A donor in an oblate valley and a magnetic field

The masses along x, y and z are 1, 1 and 0.5. In effective atomic units H = ½(p_x + A_x)² + ½(p_y + A_y)² + p_z² − 1/r, with A = 0.025(−y, x, 0) for a field B = 0.05. Enclose E, the lowest level with L_z = m = 0 and even parity under z → −z, in the 3D continuum.

Bounds are rounded outwards (lower ones down, upper ones up). Gaps and percentages come from the printed numbers.

Without the attraction the spectrum starts at E₀ = 0.025, the lowest Landau level.

Lowering every inverse mass to 1 and dropping the harmonic term leaves a Coulomb level with n = 1, so E ≥ −1/(2·1·1²) ≥ −0.5000. From above, the trial function e^(−λr) with nℓ = 1s has ⟨H⟩ = (2/3)λ² − λ + 0.000625/λ², and λ = 0.75 gives E ≤ −0.3738.

To prove E ≥ ε, show that H − ε has no negative eigenvalue. For a share t of the kinetic energy, write H − ε = [t(p² + λ²)/2 − 1/r] + W. The bracket is diagonal in the Sturmians, which are Coulomb functions with the common exponent λ and ⟨1/r⟩ = 1. Its entries are tλn − 1, with n = radial nodes + ℓ + 1, so only the first few are negative. W is a sum of squares ‖Xψ‖². Projecting each Xψ on a few Sturmians can only lower it, and leaves a finite matrix (Bazley–Fox).

Take t = 1, λ = 0.9 and ε = −0.4051, so that W = 0.0003125(x² + y²) + 0.5p_z² + 0.0001. Drop the last term, which is positive. Let c₁ to c₈ be ψ's coefficients on (nℓ) = 1s, 2s, 3s, 3d, 4s, 4d, 5s, 5d. The bracket is nonnegative on all others, and on these it gives
  −0.1c₁² + 0.8c₂² + 1.7c₃² + 1.7c₄² + 2.6c₅² + 2.6c₆² + 3.5c₇² + 3.5c₈².
Projected on n ≤ 3, the term in x² + y² adds
  8.573e-4(c₁ − (3√2/2)c₂ + √3 c₃ − (√6/2)c₄ − (1/2)c₅ + (1/2)c₆)²
  + 0.002143(c₂ − √6 c₃ + (2√3/5)c₄ + (3√2/2)c₅ − (9√2/10)c₆ − (√10/5)c₇ + (√7/5)c₈)².
The term in p_z² adds
  0.1350(c₁ + (√2/3)c₂ − (√3/3)c₃ − (2√6/3)c₄ − (1/3)c₅ − (2/3)c₆)²
  + 0.1500(c₂ − (√2/2)c₅ − √2 c₆)².
The sum has the diagonal 0.0359, 0.986, 1.76, 2.06, 2.70, 2.96, 3.50, 3.50. Eliminating c₈ down to c₁ gives the pivots 3.50, 3.50, 2.96, 2.69, 2.05, 1.75, 0.955, 0.0057. With no negative pivots, E ≥ −0.4051.

Now every square is projected on n ≤ N + 1 and ℓ ≤ max ℓ + 1. The upper bound is Rayleigh–Ritz's on n ≤ N, with its own λ, and both are checked in interval arithmetic.
N | max ℓ | functions | λ | t | lower | upper | gap/binding | seconds, given λ
1 | 0 | 1 | 0.9 | 0.99997 | −0.410 | −0.373 | 0.089 | 0.09
2 | 1 | 2 | 0.9 | 0.99 | −0.401 | −0.373 | 0.067 | 0.09
3 | 2 | 4 | 0.9 | 0.97 | −0.3954 | −0.3886 | 0.016 | 0.1
5 | 4 | 9 | 0.9 | 0.96 | −0.3920 | −0.38983 | 0.0052 | 0.1
7 | 6 | 16 | 0.9 | 0.96 | −0.39092 | −0.389993 | 0.0022 | 0.1
10 | 9 | 30 | 0.9 | 0.96 | −0.39040 | −0.390021 | 9.1e-4 | 0.1
14 | 13 | 56 | 0.9 | 0.96 | −0.39019 | −0.390035 | 3.7e-4 | 0.1
20 | 17 | 108 | 0.9 | 0.96 | −0.390096 | −0.3900378 | 1.4e-4 | 0.2
28 | 21 | 198 | 0.9 | 0.96 | −0.390061 | −0.3900382 | 5.5e-5 | 0.2
40 | 27 | 378 | 0.9 | 0.96 | −0.3900465 | −0.3900383 | 2.0e-5 | 0.5
55 | 35 | 684 | 0.9 | 0.96 | −0.3900416 | −0.3900383 | 8.0e-6 | 1
The binding energy obeys 0.4150383 ≤ E₀ − E ≤ 0.4150416, and relative gaps use its lower end. The earlier lower bounds fall short of the best upper one by 26% (heaviest mass) and 3.6% (the worked projection).

At N = 28 and ε = −0.390061, W = 0.02|p_x − ip_y − 0.025i(x − iy)|² + 0.0003(x² + y²) + 0.52p_z² + 0.002261. Without the term in |p_x − ip_y − 0.025i(x − iy)|², the bound is −0.3992; without x² + y², the bound is −0.39087; without p_z², the bound is −0.51.

Keeping only the lowest angular momenta, at N = 28 and the same λ, with t searched afresh:
max ℓ | its weight in ψ at N = 55 (uncertified) | lower | upper
0 | 0.9817 | −0.3933 | −0.373
2 | 0.0179 | −0.390137 | −0.38961
4 | 3.1e-4 | −0.390063 | −0.390027
6 | 5.7e-6 | −0.390061 | −0.3900379
8 | 1.1e-7 | −0.390061 | −0.3900382

The best Ritz function's moments (uncertified), with the first trial's in brackets, are ⟨1/r⟩ ≈ 0.783 (0.750), ⟨x² + y²⟩ ≈ 2.68 (3.56), ⟨z²⟩ ≈ 2.30 (1.78), ⟨p_x² + p_y²⟩ ≈ 0.489 (0.375) and ⟨p_z²⟩ ≈ 0.148 (0.188).

Other levels, bounded the same way:
sector | level | lower | upper | level − E ≥ | ≤
m = 0, odd in z | 1 | −0.07502 | −0.07501 | 0.31501 | 0.31504
m = −1, even in z | 1 | −0.12403 | −0.12402 | 0.26600 | 0.26603
m = −1, odd in z | 1 | −0.04393 | −0.04392 | 0.34610 | 0.34613

The sector's lowest level of H + gp_z² is concave in g, and its slope is the mean ⟨p_z²⟩. So the chords between lower bounds at ±g and E ≤ −0.3900383 enclose that mean.
g | lower at g | lower at −g | mean ≥ | ≤
0.3 | −0.3523220 | −0.4446489 | 0.125 | 0.183
0.03 | −0.3856852 | −0.3945585 | 0.1451 | 0.1507
0.003 | −0.3895989 | −0.3904859 | 0.1464 | 0.1492